The Hartree–Fock weight in quartet SiC⁺, from energy moments

SiC⁺ has a bond of 1.82 Å, with z pointing from Si to C. Ĥ is the Coulomb Hamiltonian of 7 electrons (12 more are frozen) in 8 orbitals: 5σ² 6σ² 7σ¹ 2π² of Hartree–Fock (ROHF) in cc-pVTZ, and the 3 virtual combinations closest to the STO-3G space. Its rounded integrals define a finite-basis problem, not the continuum one. Energies are in mEh, with totals counted from E(ROHF) = −326.363 Eh. The spin-averaged Fock levels are 5σ −1084 (62% on C), 6σ −735 (87% on Si), 7σ −462 (89% on C), 2π −419 (85% on C), 3π −101 (85% on Si) and 8σ 219 (65% on Si). Percentages are uncertified weights of orbitals on atoms and, below, of vectors in excitations i → a of the ROHF determinant (only the largest are listed).

ψ is the lowest of 352 ⁴A₂ states (in C₂v), with energy E₀. Bound w = |⟨Φ|ψ⟩|², for the ROHF determinant Φ, from its Lanczos coefficients a_k (diagonal) and b_k, which encode its energy moments, and a sharp floor under the second level. Bounds are rounded outwards. Widths are taken from the printed bounds; other table entries, intermediate steps and diagnostics use unrounded values.

As exceptions, (V/D)², the share of the variance and the share of the slack come from the printed numbers.

The second ⁴A₂ level (48% 6σ → 7σ), rounded down, is β = 89. A verified Cholesky factorization of Ĥ − β plus a rank-one term proves that only ψ lies below it (this step needs the whole matrix, and is not timed below). So w is Φ's whole weight below 89. These are the heaviest excitations in ψ, each with the norm V and mean energy D of its part of ĤΦ, and the first-order weight (V/D)² (all uncertified):
excitation | coupling V | energy D | (V/D)² | weight in ψ
6σ 2π → 7σ 3π | 44 | 399 | 0.012 | 0.020
6σ² → 3π² | 102 | 724 | 0.020 | 0.018
6σ → 7σ | 0 | – | 0 | 0.010
2π → 3π | 0 | – | 0 | 0.0080
5σ 6σ → 2π 3π | 62 | 823 | 0.0057 | 0.0060

Their V² make up 31% of the variance, b₁² = 228.70². With a₁ = 0, Cantelli's inequality gives w ≥ 89²/(89² + 228.70²) ≈ 0.131. Next, a₂ = 1133.38, so the Ritz values are 566.69 ∓ √(566.69² + 228.70²) = −44.41 and 1177.79. As E₀ is below the first, averaging (Ĥ − 1177.79)² in Φ gives w ≤ (228.70² + 1177.79²)/1222.20² ≈ 0.964 (Gauss). For the other side, the pivots of the Lanczos matrix minus β start from d₁ = −89, with d₂ = 1133.38 − 89 + 228.70²/89 = 1632.1. Closing the chain with a* = β + b₂²/d₂ = 89 + 567.83²/1632.1 = 286.6 makes β an eigenvalue, with the levels −116.4, 89 and 1447.3 (Gauss–Radau) and the lowest eigenvector (1, −0.5088, 0.7170). No spectrum with these moments has less weight below β (Chebyshev–Markov–Stieltjes), so w ≥ 1/(1 + 0.5088² + 0.7170²) ≈ 0.564.

Repeating this for 10 steps (0.8 ms to find a_k and b_k), the lowest levels also enclose E₀ (Lehmann, Ritz). The last column uses the uncertified w = 0.90482:
k | a_k | b_k | d_k | a* | E₀ ≥ | E₀ ≤ | w ≥ | w ≤ | width/(1 − w)
1 | 0 | 229 | −89 | −499 | −587.7 | 0 | 0.131 | 1 | 9.1
2 | 1133 | 568 | 1632 | 287 | −116.4 | −44.4 | 0.564 | 0.964 | 4.2
3 | 1673 | 791 | 1386 | 540 | −69.5 | −52.3 | 0.801 | 0.946 | 1.5
4 | 1907 | 926 | 1367 | 716 | −59.9 | −54.5 | 0.881 | 0.937 | 0.59
5 | 1467 | 843 | 751 | 1036 | −58.3 | −55.7 | 0.898 | 0.930 | 0.34
6 | 1595 | 855 | 559 | 1396 | −58.0 | −56.7 | 0.902 | 0.920 | 0.19
7 | 2109 | 942 | 713 | 1335 | −57.82 | −57.32 | 0.9036 | 0.9123 | 0.091
8 | 2017 | 917 | 682 | 1323 | −57.77 | −57.58 | 0.9042 | 0.9081 | 0.041
9 | 1969 | 893 | 646 | 1324 | −57.756 | −57.685 | 0.9045 | 0.9061 | 0.017
10 | 2246 | 1053 | 921 | 1294 | −57.748 | −57.718 | 0.90469 | 0.90540 | 0.0075

At k = 3, 72% of the slack is in the lower bound, whose spectrum puts 0.16 at 89. The true second level has 0.036, and the heaviest excited levels have 0.036 at 90 (48% 6σ → 7σ), 0.0067 at 594 (17% 6σ 2π → 3π 8σ) and 0.0072 at 698 (18% 5σ 2π → 7σ 3π), uncertified. Lowering β to 16 or −28 would leave w ≥ 0.554 or 0.131. Knowing E₀ = −57.74 would give Eckart's w ≥ 89/146.74 ≈ 0.606, and Gordon's w ≤ 1/(1 + (57.74/228.70)²) ≈ 0.941, and then [0.857, 0.927] at k = 2, [0.895, 0.919] at k = 3 and [0.9024, 0.9105] at k = 4.

Varying Si–C, with new orbitals each time:
Si–C | b₁ | a₂ | b₂ | β | w ≥ (Cantelli) | w at k = 2 | w later | heaviest excitation
1.60 Å | 225 | 1287 | 650 | 97 | 0.156 | [0.580, 0.972] | [0.9206, 0.9253] at k = 8 | 1.7% 6σ² → 3π²
1.82 Å | 229 | 1133 | 568 | 89 | 0.131 | [0.564, 0.964] | [0.9042, 0.9081] at k = 8 | 2.0% 6σ 2π → 7σ 3π
2.10 Å | 230 | 965 | 497 | 70 | 0.085 | [0.500, 0.952] | [0.8756, 0.8792] at k = 8 | 2.2% 6σ 2π → 7σ 3π
2.50 Å | 211 | 773 | 366 | 1 | 2×10⁻⁵ | [0.216, 0.939] | [0.7713, 0.7757] at k = 12 | 6.2% 2π → 3π
2.90 Å | 189 | 760 | 233 | −7 | none | [0.280, 0.948] | [0.8173, 0.8215] at k = 13 | 7.8% 7σ 2π → 3π 8σ

So w is lower at 2.50 Å than at any other value shown.